Bounds along a uniform stretch of CH₂⁶⁺ (equilateral triangle)

Two electrons move in the continuum around fixed nuclei: C, H(1) and H(2) form an equilateral triangle of side R. In atomic units Ĥ = h₁ + h₂ + 1/r₁₂ + 13/R, with h = −∇²/2 − 6/r_C − 1/r_H(1) − 1/r_H(2), and the last term of Ĥ is the Coulomb energy among the centres. The point group is C2v, with C at (0, 0, 0.22)R, H(1) at (0, 0.50, −0.65)R and H(2) at (0, −0.50, −0.65)R. Enclose the lowest singlet and triplet at R = 0.6, 1 and 1.5, and the two-electron levels between those sizes.

Bounds are rounded outwards (lower ones down, upper ones up), with a²L rounded down and the tangents' coefficients up. Gaps come from the printed numbers.

Certified lower bounds on the lowest few levels of h are:

R | 1a₁ | 2a₁ | 1b₂ | 1b₁
0.6 | −21.367 | −8.332 | −7.253 | −6.905
1 | −20.007 | −7.343 | −6.482 | −6.253
1.5 | −19.336 | −6.343 | −5.852 | −5.758

The electrons' repulsion is positive, so filling those levels gives a lower bound, called bare. Bazley's bound restores part of the repulsion, by the Cauchy–Schwarz inequality 1/r₁₂ ≥ (Q r₁₂ Q)⁻¹ on a set Q of orbital pairs. Correlated Gaussians give the upper bound. If that lies below Bazley's bound ρ on the next level of the same symmetry (or a later one, if several are treated together), their residual, weighted by the inverse kinetic energy, gives a third lower bound (Temple and Lehmann). The lowest singlet has no node and so is totally symmetric, while for other spins the lower bounds are taken over every symmetry and Gaussians are tried in the likeliest. The leading configurations' weights are uncertified. These first tables omit the Coulomb energy among the centres, and give in brackets the gap to the upper bound as a share of the trial function's mean electron repulsion W.

R | lowest singlet found | W | bare | Bazley | ρ | best enclosure
0.6 | ¹A₁ (1a₁)² 99% | 3.436 | −42.734 | −39.384 (7.2%) | −27.999 | [−39.1380862, −39.1380595] (0.00078%)
1 | ¹A₁ (1a₁)² 99% | 3.435 | −40.014 | −36.669 (7.2%) | −25.973 | [−36.4207764, −36.4207633] (0.00038%)
1.5 | ¹A₁ (1a₁)² 99% | 3.438 | −38.672 | −35.321 (7.1%) | −24.445 | [−35.07569852, −35.07568908] (0.00027%)

R | lowest triplet found | W | bare | Bazley | ρ | best enclosure
0.6 | ³A₁ 1a₁ 2a₁ 99% | 1.407 | −29.699 | −28.260 (1.4%) | −26.453 | [−28.240121, −28.239706] (0.029%)
1 | ³A₁ 1a₁ 2a₁ 98% | 1.181 | −27.350 | −26.129 (0.89%) | −24.654 | [−26.118861, −26.118508] (0.030%)
1.5 | ³A₁ 1a₁ 2a₁ 97% | 1.054 | −25.679 | −24.563 (0.84%) | −23.661 | [−24.554761, −24.554193] (0.054%)

R | triplet − singlet with Bazley's bounds | with the best
0.6 | [10.8780595, 11.144294] | [10.8979385, 10.8983802]
1 | [10.2917633, 10.550492] | [10.3019023, 10.3022684]
1.5 | [10.51268908, 10.766807] | [10.52092808, 10.52150552]

Scaling lengths by R turns R²Ĥ into a kinetic energy plus R times a fixed potential, so for the total energy R²E is concave. At each size a, adding the centres' unrounded energy gives totals L ≤ E ≤ U. Chords of a²L bound R²E from below, and the trial function, of kinetic energy T, gives the tangent a²T + a(U − T)R from above. U is raised by 0.0001, which covers the rounding of T for R ≥ a/2.

a | singlet [L, U] | T | a²L | tangent | halfway to the next size
0.6 | [−17.4715, −17.4712] | 32.3954 | −6.2898 | 11.6624 − 29.9199R | E(0.8) ∈ [−23.3, −19.1]
1 | [−23.4208, −23.4206] | 32.3637 | −23.4208 | 32.3637 − 55.7843R | E(1.25) ∈ [−26.6, −23.9]
1.5 | [−26.4091, −26.4089] | 32.3976 | −59.4205 | 72.8946 − 88.2097R | —

a | triplet [L, U] | T | a²L | tangent | halfway to the next size
0.6 | [−6.5735, −6.5729] | 24.1086 | −2.3665 | 8.6791 − 18.4089R | E(0.8) ∈ [−12.1, −9.5]
1 | [−13.1189, −13.1184] | 22.0148 | −13.1189 | 22.0148 − 35.1332R | E(1.25) ∈ [−15.7, −14.0]
1.5 | [−15.8881, −15.8874] | 21.0555 | −35.7483 | 47.3749 − 55.4143R | —